Using the spin of an open shell in a 2-RDM bound: 7 electrons in 6 orbitals of the radical NN=[SiH]

The radical H₃N₂Si (SMILES NN=[SiH], with its heavy atoms numbered from the left). Bond lengths in Å: N2–Si 1.62. We keep 7 electrons in 6 localized ROHF/cc-pVDZ orbitals of the doublet, and freeze the other 24. Filled in the mean field: 1 = σ(N2–Si), 2 = sp(N2), 3 = π(N2–Si). Half filled: 4 = sp(Si). Empty: 5 = π*(N2–Si), 6 = σ*(N2–Si).

H = Σ h_pq E_pq + ½ Σ (pq|rs)(E_pq E_rs − δ_qr E_ps), where E_pq = a_p†a_q + b_p†b_q, and a and b annihilate up and down electrons. Our bounds are for this finite model, defined by these rounded integrals, with h_pq = h_qp, (pq|rs) = (qp|rs) = (rs|pq) and all others zero. Repulsion integrals under 15 were replaced by their mean field. All energies are in millihartree.
h11 = −3844, h22 = −3361, h33 = −2983, h44 = −2019, h55 = −2392, h66 = −2388, h12 = −245, h14 = 170, h16 = −489, h23 = −4, h24 = 113, h26 = −17, h34 = −76, h35 = −574, h45 = 13, h46 = 280, h56 = −9
(11|11) = 725, (11|22) = 513, (11|33) = 512, (11|44) = 303, (11|55) = 421, (11|66) = 526, (22|22) = 695, (22|33) = 474, (22|44) = 250, (22|55) = 390, (22|66) = 413, (33|33) = 466, (33|44) = 276, (33|55) = 392, (33|66) = 410, (44|44) = 424, (44|55) = 307, (44|66) = 317, (55|55) = 378, (55|66) = 374, (66|66) = 442
(12|12) = 39, (13|13) = 72, (15|15) = 22, (16|16) = 110, (23|23) = 38, (25|25) = 28, (26|26) = 22, (35|35) = 116, (36|36) = 26, (45|45) = 29, (46|46) = 26, (56|56) = 27
(11|14) = −53, (11|16) = 126, (11|24) = −16, (11|26) = 16, (11|34) = 19, (11|35) = 114, (11|46) = −61, (22|12) = 51, (22|14) = −39, (22|16) = 115, (22|24) = −50, (22|26) = −15, (22|34) = 22, (22|35) = 163, (22|46) = −51, (33|12) = 17, (33|14) = −29, (33|16) = 76, (33|24) = −19, (33|35) = 106, (33|46) = −41, (44|14) = 19, (44|16) = −18, (44|35) = −35, (55|16) = 41, (55|35) = 47, (55|46) = −23, (66|14) = −26, (66|16) = 66, (66|26) = 15, (66|35) = 55, (66|46) = −31
(12|35) = 17, (13|15) = 20, (13|23) = 24, (13|25) = 24, (13|45) = −19, (13|56) = 36, (14|16) = −28, (14|35) = −26, (15|23) = 15, (15|36) = 19, (16|24) = −17, (16|35) = 83, (16|46) = −21, (23|25) = 30, (24|35) = −21, (34|35) = 16, (35|46) = −21

How cheaply can we narrow the window on the energy E of the lowest doublet, and how much comes from its spin alone? The variational 2-RDM (two-electron reduced density matrix) lower bound, or bootstrap, is a semidefinite program. Its unknowns are the one- and two-body moments (expectation values), and it minimizes ⟨H⟩ under conditions that the true state meets. The moments that it finds, the minimizer, need not be those of any state. They can be taken real, and averaged over spin rotations. For an open shell, averaging over rotations makes the program smaller but the bound weaker. We start with the sum rules ⟨N⟩ = 7, ⟨E_pq N⟩ = 7⟨E_pq⟩ and ⟨S²⟩ = ¾, and with ⟨O†O⟩ ≥ 0 for every O that removes two electrons (the P condition), adds two (Q) or moves one (G). Our plan from the start is to take the state with Sz = S in place of the average over rotations. In the first step we compare that with some cheap conditions, and then we set a target for the gap. At each later step we try further conditions, going on to larger ones, up to a limit, if none gains much. We shortlist them by their results, and from that list keep the cheapest that meets the target, or else the cheapest that gains at least half as much as the best.

For orbital 1, say, α1 = a1†a1, β1 = b1†b1, α1′ = 1 − α1, n1 = E11, m1 = 2 − n1, S1 is its spin, and z1, s1 and d1 project on zero, single and double occupation. A configuration lists the number of electrons in each orbital. The upper bound comes from a trial state, here the lowest doublet eigenvector, at −13201.767. Its main configurations, with their weights rounded down, are 222100 94.0%, 220120 3.2%, 121111 0.85%, 212200 0.33%, 022102 0.26%, 221200 0.25%. Numbers are computed in floating point unless they are called proved. Proved bounds are rounded outwards. Unproved energies and gains can be off by 1 in their last digit, as we round them so that they add up. Working uses the printed numbers, an expectation value given without working uses the unrounded moments, and a 0 may be a small number rounded.

Step 1. P, Q and G give −13207.042, which leaves a gap of 5.275. We show a few of the moments, rounded, in units of 10⁻⁴. We mostly pick ones that differ a lot from the trial state's, or that a test below depends on.
moment | meaning | trial state | minimizer
d5 | π*(N2–Si) doubly occupied | 343 | 405
z1 | σ(N2–Si) empty | 32 | 54
S1·S4 | spin correlation of σ(N2–Si) and sp(Si) | 0 | −72
S3·S4 | spin correlation of π(N2–Si) and sp(Si) | −3 | −112
S4·S5 | spin correlation of sp(Si) and π*(N2–Si) | 3 | 178
S4·S6 | spin correlation of sp(Si) and σ*(N2–Si) | 0 | 14
E61² | a pair from σ(N2–Si) to σ*(N2–Si) | −1046 | −1279
Against the trial state, the minimizer changes the terms of H that move no electrons by +8.09. Among the others, it saves most on moving a pair from σ(N2–Si) to σ*(N2–Si) (−2.56), then a pair from π(N2–Si) to π*(N2–Si) (−1.63), then an electron from π(N2–Si) to π*(N2–Si) (−1.28).

In this step we search separately for inequalities that involve the total spin, and reserve up to two numbered tests for them, even if other kinds of test promise more. To find the other numbered tests, we scan thousands of simple inequalities and equations at the minimizer, and pick a few that it breaks, favouring short ones with a large estimated gain.

(1) Let T = S5 + S6, the spin of π*(N2–Si) and σ*(N2–Si), and R = S − T. They must couple to spin ½, so T·S = ½(S² + T² − R²) is 0 if T² = 0, and otherwise has these ranges: T² = ¾, −¼ to ¾; T² = 2, −½ to 1. So T² − T·S ≥ 0.
⟨T·R⟩ = ⟨S1·S5 + S2·S5 + S3·S5 + S4·S5 + S1·S6 + S2·S6 + S3·S6 + S4·S6⟩ = 27 + (−4) + (−87) + 178 + (−47) + (−3) + 28 + 14 = 106
With T·S = T² + T·R, ⟨T² − T·S⟩ = ⟨−T·R⟩ = −106, which is impossible. The trial state gives 89.

(2) While σ(N2–Si) holds one electron, the other orbitals have spin 0 or 1, to make ½ in all. Then S1·S = ½(S² + S1² − (S − S1)²) is ¾ or −¼. So S1·S ≥ −¼ s1.
⟨S1·S⟩ = ⟨¾ s1 + S1·S2 + S1·S3 + S1·S4 + S1·S5 + S1·S6⟩ = ¾(94) + (−4) + (−51) + (−72) + 27 + (−47) = −76.5
⟨¼ s1 + S1·S⟩ = ¼(94) + (−76.5) = −53, which is impossible. The trial state gives 36. Mixing in 53/89 ≈ 60% of the trial state would repair it, so alone it can close at most that much of the gap.

(3) The spin of sp(Si) can couple to π*(N2–Si) only while that holds one electron, and S4·S5 is −¾ in a singlet and ¼ in a triplet. So S4·S5 ≤ ¼ s5.
⟨¼ s5 − S4·S5⟩ = ¼(226) − 178 = −121.5, which is impossible. The trial state gives 35.

Erdahl's T2 condition is ⟨O†O + OO†⟩ ≥ 0 for any sum O of products of a creator followed by two annihilators. The three-body terms cancel. T2′ extends T2 by letting each of its two squares add its own single annihilators, on any of the same orbitals, to O. Braces limit O to some orbitals. Three sets in braces give the orbitals for each of O's three factors. We can ask that a few orbitals have a positive reduced density matrix, with only the electron numbers and spins that the other orbitals can complete. Its higher moments are new unknowns, shared with any other condition on those orbitals.
A condition's cost is its number of Lagrange multipliers: one for an equation or inequality, and r(r + 1)/2 for each spin block with r rows, which makes 2034 for P, Q and G. Its least eigenvalue is that of its matrix at the current minimizer, in the moments' units, with a row for each distinct product of operators. Its gain is the rise in the bound when we add it and solve again. A density matrix has a row for each allowed state. Higher moments are chosen to make the least eigenvalue as large as possible, even where kept conditions share them.
Instead of averaging over rotations, we can take the member |ψ⟩ of the multiplet with Sz = S. Its up and down moments are then separate unknowns, the sum rules say that N↑ − 4, N↓ − 3 and S₊ = Σ a_p†b_p annihilate it, and each block has one change in Sz instead of one spin.
To search for good orbitals for a type of condition, we estimate the gains of many choices, solve with up to three of the most promising, and list the best. Other candidates may just take the orbitals of a numbered test. In all we solve with 13 conditions, and list 8.
condition | cost | least eigenvalue | gain
(2) alone | 1 | – | 0.063
(1) for every choice of orbitals | 15 | – | 0.230
(3) for every choice of orbitals | 30 | – | 0.392
density matrix of {3,4,5} | 104 | −22 | 0.856
T2′ on {3,5}†{3,4,5}{3,4,5} | 321 | −217 | 0.641
density matrices of {1,4,5}, {2,4,5}, {3,4,5} and {4,5,6} | 416 | −22 | 1.101
T2′ on {3,4,5} | 606 | −230 | 0.725
P, Q and G for Sz = S | 5772 | – | 2.984
Taking Sz = S gains most in this table, but we put a low cap on the others' cost. Adding all of T1 instead, as defined below, would gain 3.063 at a cost of 2695. As planned, we take Sz = S from now on, and the gap falls to 2.291. We set a target of 0.2.

Step 2.
moment | meaning | trial state | minimizer
n5 | electrons in π*(N2–Si) | 838 | 912
z2 | sp(N2) empty | 12 | 18
α4 − β4 | spin density of sp(Si) | 9882 | 9832
α5 − β5 | spin density of π*(N2–Si) | 20 | 47
E61² | a pair from σ(N2–Si) to σ*(N2–Si) | −1046 | −1198

(4) In a doublet, the spins of sp(Si) and σ*(N2–Si) are correlated equally along every axis, since 3 S4z S6z − S4·S6 has spin 2, which can't couple ½ to ½.
⟨3 S4z S6z − S4·S6⟩ = ⟨½ α4α6 − ½ β4α6 − ½ α4β6 + a4†b6†b4a6 + ½ β4β6⟩ = ½(87) − ½(14) − ½(85) + (−9) + ½(8) = −11, which is impossible.

(5) This tests the amplitude for moving an electron from σ(N2–Si) to sp(N2) with the T2 operators u = a2†b2b4 and v = a2†b1b4, writing (u,v) for ⟨u†v + vu†⟩.
(u,u) = ⟨α2′β2β4 + α2β2′β4′⟩ = ⟨β2′ − α2′β2′ + α2′β4 − β2′β4⟩ = 84 − 18 + 2 − 69 = −1, which is already impossible
(v,v) = ⟨β1α2′β4 + β1′α2β4′⟩ = ⟨β1′ − β1′α2′ − β1′β4 + α2′β4⟩ = 103 − 7 − 24 + 2 = 74
(u,v) = ⟨−b2†b1 + b2†b1α2′ + b2†b1β4⟩ = −21 + 7 + (−6) = −20
For O = 4u + v, (O,O) = 16(−1) + 74 + 8(−20) = −102, which is impossible. The trial state gives 26.5.

T1 is like T2, but for products of three annihilators. Spin-resolved P, Q and G count only the part of O|ψ⟩ whose spin equals its Sz = M ≥ 0. With O′ = [S₊, O] and O″ = [S₊, O′], its squared norm is ⟨O†O⟩ − ⟨O′†O′⟩/(2M + 2) + ⟨O″†O″⟩/(2(2M + 2)(2M + 3)). The quadrupole sum rules say that all two-body operators of spin 2 have zero expectation in a doublet.
We solve with 25 conditions, and list 12. From a long list like this one we also drop some at random, but never the best of all.
condition | cost | least eigenvalue | gain
(5) with any coefficients | 3 | −6.3 | 0.035
T2 on {2}†{4}{1,2} | 48 | −6.3 | 0.035
quadrupole sum rules | 120 | – | 0.184
T2′ on {2,4} | 216 | −2.3 | 0.004
density matrix of {1,2,4} | 218 | – | 0.102
spin-resolved Q | 786 | −3.3 | 0.029
spin-resolved P | 786 | −4.1 | 0.009
density matrices of {1,2,4}, {1,5,6}, {2,4,6} and {3,5,6} | 872 | – | 0.198
T2 on {2,3,5,6}†{6}{1,4,5,6} | 1796 | −11 | 0.129
T1 on {1,2,3,5,6} | 2660 | −13 | 0.409
spin-resolved G | 3294 | −9.3 | 0.177
T2 on {1,3,5,6}†{1,6}{1,3,4,6} | 5112 | −16 | 0.259
We keep T1 on {1,2,3,5,6}, and the gap falls to 1.882.

Step 3.
moment | meaning | trial state | minimizer
m3 | holes in π(N2–Si) | 860 | 915
n5 | electrons in π*(N2–Si) | 838 | 901
α4 − β4 | spin density of sp(Si) | 9882 | 9839
α5 − β5 | spin density of π*(N2–Si) | 20 | 42
E51E63 | electrons from σ(N2–Si) to π*(N2–Si) and from π(N2–Si) to σ*(N2–Si) | 111 | 6

(6) In a doublet, the spins of sp(N2) and sp(Si) are correlated equally along every axis, since 3 S2z S4z − S2·S4 has spin 2, which can't couple ½ to ½.
⟨3 S2z S4z − S2·S4⟩ = ⟨−½ α2′α4 + ½ β2′α4 + ½ α2′β4 + a2†b4†b2a4 − ½ β2′β4⟩ = −½(22) + ½(74) + ½(1) + 3 − ½(69) = −5, which is impossible.

(7) This tests the amplitude for moving an electron from π(N2–Si) to π*(N2–Si) with the T2 operators u = a4†b2b3, v = a4†b2b5 and w = a6†b2b5.
(u,u) = ⟨β2β3α4′ + β2′β3′α4⟩ = ⟨1 − β2′ − β3′ − α4 + β2′β3′ + β2′α4 + β3′α4⟩ = 10000 − 87 − 472 − 9970 + 13 + 74 + 453 = 11
(v,v) = ⟨β2α4′β5 + β2′α4β5′⟩ = ⟨β5 + β2′α4 − β2′β5 − α4β5⟩ = 429 + 74 − 29 − 414 = 60
(w,w) = ⟨β2β5α6′ + β2′β5′α6⟩ = ⟨β5 − β2′β5 + β2′α6 − β5α6⟩ = 429 − 29 + 19 − 54 = 365
(u,v) = ⟨b5†b3 − b5†b3β2′ − b5†b3α4⟩ = −171 − 26 − (−170) = −27
(u,w) = ⟨−a4†b5†b3a6⟩ = 48
(v,w) = ⟨a6†a4β2′ − a6†a4β5⟩ = −7 − (−28) = 21
For O = 7u + 3v − w, (O,O) = 49(11) + 9(60) + 365 + 42(−27) − 14(48) − 6(21) = −488, which is impossible. The trial state gives 193. So alone it can close at most 488/681 ≈ 72% of the gap.

We solve with 16 conditions, and list 12.
condition | cost | least eigenvalue | gain
(7) alone | 1 | – | 0.028
quadrupole sum rules | 120 | – | 0.137
T2 on {4,6}†{2}{3,5} | 176 | −7.7 | 0.028
spin-resolved Q | 786 | −3.3 | 0.029
spin-resolved P | 786 | −2.1 | 0.008
T2 on {1,2,4} | 1422 | −3.5 | 0.018
spin-resolved G | 3294 | −7.0 | 0.142
T2 on {1,3,5,6}†{1,6}{1,3,5,6} | 5112 | −3.7 | 0.026
T2 on {1,3,5,6}†{1,6}{1,3,4,6} | 5112 | −8.3 | 0.090
all of T1 | 8610 | −15 | 0.808
T2 on {1,3,5,6}†{1,3,4}{3,5,6} | 11156 | −7.8 | 0.149
T2′ on {1,2,3,4,5,6}†{1,6}{4,5,6} | 12702 | −13 | 0.344
We keep all of T1, and the gap falls to 1.074.

Step 4. The unit is now 10⁻⁵.
moment | meaning | trial state | minimizer
m2 | holes in sp(N2) | 862 | 1050
s4 | sp(Si) singly occupied | 98837 | 98639
α4 − β4 | spin density of sp(Si) | 98824 | 98543
α5 − β5 | spin density of π*(N2–Si) | 197 | 310
E61E53 | electrons from σ(N2–Si) to σ*(N2–Si) and from π(N2–Si) to π*(N2–Si) | −16238 | −16766
Against the trial state, the minimizer changes the terms of H that move no electrons by +2.77. Among the others, it saves most on moving two electrons from σ(N2–Si) and π(N2–Si) to π*(N2–Si) and σ*(N2–Si) (−0.94), then a pair from σ(N2–Si) to σ*(N2–Si) (−0.57), then a pair from π(N2–Si) to π*(N2–Si) (−0.56).

(8) In a doublet, the spins of sp(N2) and σ*(N2–Si) are correlated equally along every axis, since S2·S6 − 3 S2z S6z has spin 2, which can't couple ½ to ½.
⟨S2·S6 − 3 S2z S6z⟩ = ⟨½ α2′α6 − ½ β2′α6 − ½ α2′β6 − a2†b6†b2a6 + ½ β2′β6⟩ = ½(81) − ½(122) − ½(64) − 18 + ½(101) = −20, which is impossible.

We solve with 13 conditions, and list 12.
condition | cost | least eigenvalue | gain
quadrupole sum rules | 120 | – | 0.037
spin-resolved P | 786 | 0 | 0.000
spin-resolved Q | 786 | −9.3 | 0.011
density matrices of {1,2,3}, {1,2,4}, {1,2,5} and {1,2,6} | 872 | – | 0.015
T1 on {1,2,3,4,5} | 2660 | 2.8 | 0.000
spin-resolved G | 3294 | −11 | 0.031
T2′ on {3,4,5,6} | 9912 | −22 | 0.010
T2 on {1,2,3,5,6}†{1,3,6}{1,3,5,6} | 12060 | −11 | 0.005
T2 on {1,3,4,5,6}†{1,3,5,6}{1,3,4,5,6} | 31620 | −58 | 0.180
T2 on {1,2,3,5,6}†{1,3,5,6}{1,2,3,5,6} | 31620 | −36 | 0.107
T2′ on {1,3,4,5,6} | 36960 | −100 | 0.354
all of T2 | 102132 | −114 | 0.993
We keep all of T2, and the gap falls to 0.081.

That meets the target. All three spin-resolved conditions and the quadrupole sum rules, in place of our additions, would leave 1.909. Leaving out each addition in turn would lose 0.000, 0.002 and 0.993. So all of T1, the costliest that the target can spare, could now be dropped, which would save 8610 and leave a gap of 0.083. For comparison, P, Q and G for Sz = S would leave 1.074 with all of T1 at a cost of 8610, or 0.083 with all of T2′ at a cost of 109632.

For the conditions that we kept, the Lagrange multipliers write H as a constant plus terms with nonnegative expectation values (a sum-of-squares certificate, too long to print). Rounding them and the trial state, checking in exact arithmetic and rounding the result outwards proves −13201.849 ≤ E ≤ −13201.767.
Evaluating the certificate in the trial state shows where the remaining gap is, rounded so as to add up: 0.003 in Q, 0.004 in G, 0.005 in all of T1 and 0.069 in all of T2. The other conditions have under 0.001 each.